How much do the electrons of Bi⁶⁺ repel?

The bismuth ion Bi⁶⁺ has 77 electrons and a fixed nucleus, with H = Σᵢ(−½∇ᵢ² − 83/rᵢ) + W (continuum, nonrelativistic, atomic units), where W sums 1/rᵢⱼ over 2926 pairs. Bound ⟨W⟩ and ⟨Σ1/rᵢ⟩ in an exact ground state, of energy E.

Bounds are rounded outwards (lower ones down, upper ones up). The gap and percentages come from the printed numbers.

The Hartree–Fock determinant [Xe] 4f¹⁴ 5d⁹ ²D gives E ≤ −20087. So for any number t, a lower bound L on H + tW gives, in the ground state, t⟨W⟩ ≥ L − E ≥ L + 20087. Smearing the 77 electrons to Gaussians of width s lowers their repulsion, and their difference from a screening charge (charges q shaped like exp(−r²/a²)) has a positive Coulomb energy. Dropping that square gives Onsager's inequality W ≥ Σᵢu(rᵢ) − D, with u(r) = maxₛ[Σq erf(r/√(a² + s²))/r − 1/(√(2π)s)] and D = ΣΣqq′/√(π(a² + a′²)). That leaves independent electrons, whose lowest levels we add up. At t = 0, (q, a) = (3.6, 0.025), (14.8, 0.093), (33.5, 0.29), (24.7, 0.78) gives D ≤ 7706.77 (the unrounded sum of self-energies near 207, 940, 1544, 312 and cross terms near 624, 468, 129, 1837, 525, 1122). At a few radii, with one term for each Gaussian and the smeared electron's self-energy last, adding the terms as rounded:

r | best s | u(r) | screened charge 83 − ru
0.01 | 0.013 | 138 + 177 + 130 + 36 − 31 = 450 | 78.5
0.03 | 0.018 | 100 + 171 + 130 + 36 − 22 = 415 | 70.6
0.1 | 0.037 | 35.9 + 124.7 + 124.4 + 35.5 − 10.8 = 309.7 | 52.0
0.3 | 0.088 | 12.0 + 49.3 + 93.6 + 33.9 − 4.5 = 184.3 | 27.7
1 | 0.31 | 3.60 + 14.80 + 33.47 + 22.43 − 1.29 = 73.01 | 10.0
3 | 1.2 | 1.20 + 4.93 + 11.16 + 8.21 − 0.33 = 25.17 | 7.5

Lower bounds on the filled levels of −½∇² − 83/r + u are 1s² −3008.74, 2s² −515.79, 2p⁶ −498.88, 3s² −127.71, 3p⁶ −119.23, 3d¹⁰ −102.94, 4s² −31.86, 4p⁶ −28.02, 4d¹⁰ −20.80, 4f¹⁴ −10.93, 5s² −8.21, 5p⁶ −6.83, 5d⁹ −4.49, so E ≥ −12733.21 − 7706.77 ≥ −20440. That gap, 353 or 1.8% of the upper bound's size, gets divided by t, so t can't be small, while a large t distorts the atom.

The ground state's kinetic energy is |E| (virial theorem), so rescaling it gives the sharper 2|E| − t⟨W⟩ ≤ 2√(|E||L|). As |E| − √(|E||L|) grows with |E| here, 20087 may stand for |E|. The table shows both versions.

t | L | ⟨W⟩, plain | ⟨W⟩, rescaled
−1 | −29899 | ≤ 9812 | ≤ 8840
−0.95 | −29329 | ≤ 9729 | ≤ 8811
−0.7 | −26625 | ≤ 9340 | ≤ 8684
−0.5 | −24643 | ≤ 9112 | ≤ 8647
−0.3 | −22828 | ≤ 9137 | ≤ 8845
−0.2 | −21986 | ≤ 9495 | ≤ 9281
−0.1 | −21189 | ≤ 11020 | ≤ 10873
0.07 | −19948 | ≥ 1985 | ≥ 1989
0.15 | −19424 | ≥ 4420 | ≥ 4457
0.2 | −19122 | ≥ 4825 | ≥ 4884
0.3 | −18571 | ≥ 5053 | ≥ 5152
0.5 | −17664 | ≥ 4846 | ≥ 5001
0.7 | −16921 | ≥ 4522 | ≥ 4716

At t = −0.5, with u and D multiplied by 0.5, (q, a) = (2.7, 0.021), (11.4, 0.071), (33, 0.2), (29.8, 0.45) gives 0.5D ≤ 5046.90 (the unrounded sum of self-energies near 69.2, 365, 1086, 394 and cross terms near 235, 250, 101, 1000, 421, 1127) and, per electron, the lower bounds 1s² −3191.13, 2s² −658.01, 2p⁶ −648.34, 3s² −231.39, 3p⁶ −226.02, 3d¹⁰ −215.78, 4s² −106.19, 4p⁶ −103.27, 4d¹⁰ −97.72, 4f¹⁴ −90.01, 5s² −59.44, 5p⁶ −57.89, 5d⁹ −55.00, so H + tW ≥ −19595.58 − 5046.90 ≥ −24643. Hence ⟨W⟩ ≤ 2(20087 − √(20087 × 24643))/(−0.5) ≤ 8647.

At t = 0.3, with u and D multiplied by 1.3, (q, a) = (4.5, 0.028), (16.1, 0.11), (26.1, 0.33), (18.3, 1) gives 1.3D ≤ 7285.69 (the unrounded sum of self-energies near 375, 1222, 1071, 174 and cross terms near 936, 520, 121, 1772, 430, 665) and, per electron, the lower bounds 1s² −2940.95, 2s² −472.30, 2p⁶ −451.28, 3s² −103.57, 3p⁶ −93.80, 3d¹⁰ −75.33, 4s² −19.63, 4p⁶ −15.74, 4d¹⁰ −8.69, 5s² −1.60, 5p⁶ −0.55, 23 at the edge of the continuum −0.01, so H + tW ≥ −11284.75 − 7285.69 ≥ −18571. Hence ⟨W⟩ ≥ 2(20087 − √(20087 × 18571))/0.3 ≥ 5152.

So 5152 ≤ ⟨W⟩ ≤ 8647, around the determinant's 7417. The width is 47% of that value and 9.9 times the energy gap, and rescaling removed 14% of the plain interval. The virial theorem also gives 83⟨Σ1/rᵢ⟩ = ⟨W⟩ + 2|E|, so ⟨Σ1/rᵢ⟩ is between (5152 + 40174)/83 ≥ 546 and (8647 + 40880)/83 ≤ 597. The determinant has 2 × 82.5 + 2 × 19.5 + 6 × 19.5 + 2 × 7.6 + 6 × 7.5 + 10 × 7.5 + 2 × 3.4 + 6 × 3.3 + 10 × 3.1 + 14 × 2.8 + 2 × 1.4 + 6 × 1.3 + 9 × 1.1 ≈ 574, subshell by subshell. The ratio of repulsion to nuclear attraction, ⟨W⟩/(⟨W⟩ + 2|E|), lies between 0.111 and 0.178.